Ground state of a quantum tree with seven Dirichlet ends

The wires are BC, CD, CE, GI, IK, IL, AO, AO, BO, DO, EO, HO, HO of length 1; AB, DG, EF, GH, GJ, KM, KN of length 2. On each, the Hamiltonian is −d²/dx². At an end marked O, ψ = 0. At the vertices A to N, ψ is continuous and its outgoing slopes add up to zero. Bound the lowest level λ₁.

Bounds are rounded outwards (lower ones down, upper ones up), and the tabulated energies are rounded up. Gaps come from the printed bounds.

The total length is 27, and cutting EF, GI, GJ, IK, IL, KM or KN would isolate a part from O, so rearrangement onto an interval with one free end gives λ₁ ≥ π²/2916 ≥ 0.00338.

The torsion function w solves −w″ = 1. Its vertex values, named after the vertices, obey Σ(own − neighbour's)/ℓ = Σℓ/2, summed over a vertex's wires, of lengths ℓ:

5A − B = 4
−A + 5B − 2C = 4
−2B + 6C − 2D − 2E = 3
−2C + 5D − G = 4
−2C + 5E − F = 4
−E + F = 2
−D + 5G − H − 2I − J = 7
−G + 5H = 4
−2G + 6I − 2K − 2L = 3
−G + J = 2
−2I + 4K − M − N = 5
−2I + 2L = 1
−K + M = 2
−K + N = 2

So (A, B, C, D, E, F, G, H, I, J, K, L, M, N) = (547, 1167, 1860, 2307, 1518, 2302, 6247, 1563, 8795, 7031, 10559, 8991, 11343, 11343)/392.

wire | ℓ | w, with x from the first end | maximum | ∫w | ∫w²
AB | 2 | 547/392 + 351x/196 − x²/2 | 2.999 at x = 351/196 | 5.04 | 13
BC | 1 | 1167/392 + 127x/56 − x²/2 | 4.745 at C | 3.94 | 16
CD | 1 | 465/98 + 643x/392 − x²/2 | 5.885 at D | 5.40 | 29
CE | 1 | 465/98 − 73x/196 − x²/2 | 4.745 at C | 4.39 | 19
DG | 2 | 2307/392 + 1181x/196 − x²/2 | 15.94 at G | 22.49 | 270
EF | 2 | 759/196 + 2x − x²/2 | 5.872 at F | 10.41 | 55
GH | 2 | 6247/392 − 975x/196 − x²/2 | 15.94 at G | 20.59 | 236
GI | 1 | 6247/392 + 7x − x²/2 | 22.44 at I | 19.27 | 375
GJ | 2 | 6247/392 + 2x − x²/2 | 17.94 at J | 34.54 | 597
IK | 1 | 8795/392 + 5x − x²/2 | 26.94 at K | 24.77 | 615
IL | 1 | 8795/392 + x − x²/2 | 22.94 at L | 22.77 | 518
KM | 2 | 10559/392 + 2x − x²/2 | 28.94 at M | 56.54 | 1599
KN | 2 | 10559/392 + 2x − x²/2 | 28.94 at N | 56.54 | 1599
AO | 1 | 547/392 − 351x/392 − x²/2 | 1.395 at A | 0.78 | 1
AO | 1 | 547/392 − 351x/392 − x²/2 | 1.395 at A | 0.78 | 1
BO | 1 | 1167/392 − 971x/392 − x²/2 | 2.977 at B | 1.57 | 3
DO | 1 | 2307/392 − 2111x/392 − x²/2 | 5.885 at D | 3.03 | 12
EO | 1 | 759/196 − 661x/196 − x²/2 | 3.872 at E | 2.02 | 5
HO | 1 | 1563/392 − 1367x/392 − x²/2 | 3.987 at H | 2.08 | 6
HO | 1 | 1563/392 − 1367x/392 − x²/2 | 3.987 at H | 2.08 | 6

For a positive function, the least value of −w″/w is a lower bound (Barta), so λ₁ ≥ 1/max w ≥ 0.03455. As a trial state, w gives λ₁ ≤ ∫w/∫w² ≈ 299.0/5975, at most 0.05005.

A bound on λ₂ comes from the trace of the Green function. Between vertices it is the inverse R of the conductance matrix, and 392R has the lower triangle

A: 165
B: 41 205
C: 20 100 240
D: 9 45 108 225
E: 10 50 120 54 256
F: 10 50 120 54 256 1040
G: 5 25 60 125 30 30 505
H: 1 5 12 25 6 6 101 177
I: 5 25 60 125 30 30 505 101 897
J: 5 25 60 125 30 30 505 101 505 1289
K: 5 25 60 125 30 30 505 101 897 505 1289
L: 5 25 60 125 30 30 505 101 897 505 897 1289
M: 5 25 60 125 30 30 505 101 897 505 1289 897 2073
N: 5 25 60 125 30 30 505 101 897 505 1289 897 1289 2073

Setting ψ = 0 at all vertices lowers no level, and reduces Σ1/λₙ by T = Σℓ(Rᵤᵤ + Rᵤᵥ + Rᵥᵥ)/3 = (822 + 545 + 573 + 616 + 1710 + 3104 + 1566 + 1907 + 4598 + 3083 + 3083 + 9302 + 9302 + 165 + 165 + 205 + 225 + 256 + 177 + 177)/1176 = 41581/1176. It leaves the lowest levels π²/4 and π²/4. So 1/λ₁ ≤ T + 4/π², or λ₁ ≥ 0.02796, and 1/λ₂ ≤ T + 8/π² − 1/0.05005, or λ₂ ≥ 0.0617.

With more digits, the energy of w is 299.02/5975.3 ≈ 0.050043, and its variance is 27/5975.3 − 0.050043² ≈ 0.0020143. Temple's bound is 0.050043 − 0.0020143/(0.0617 − 0.050043), which leaves nothing. Each further step solves −v″ = w and replaces w by v. The table gives its energy and variance, and Temple's bound both with λ₂ ≥ 0.0617 and with λ₂ ≥ 0.249, which an exact count of levels proves.

step | upper | variance | lower, with 0.0617 | with 0.249 | smaller gap/upper | time so far
1 | 0.050044 | 0.0020143 | no bound | 0.03991 | 20% | <1 ms
2 | 0.04535 | 2.71×10⁻⁵ | 0.04369 | 0.04521 | 0.31% | 3 ms
3 | 0.04523611 | 7.36×10⁻⁷ | 0.0451914 | 0.0452324 | 0.0082% | 5 ms
4 | 0.04523281 | 2.21×10⁻⁸ | 0.04523146 | 0.04523270 | 0.00024% | 9 ms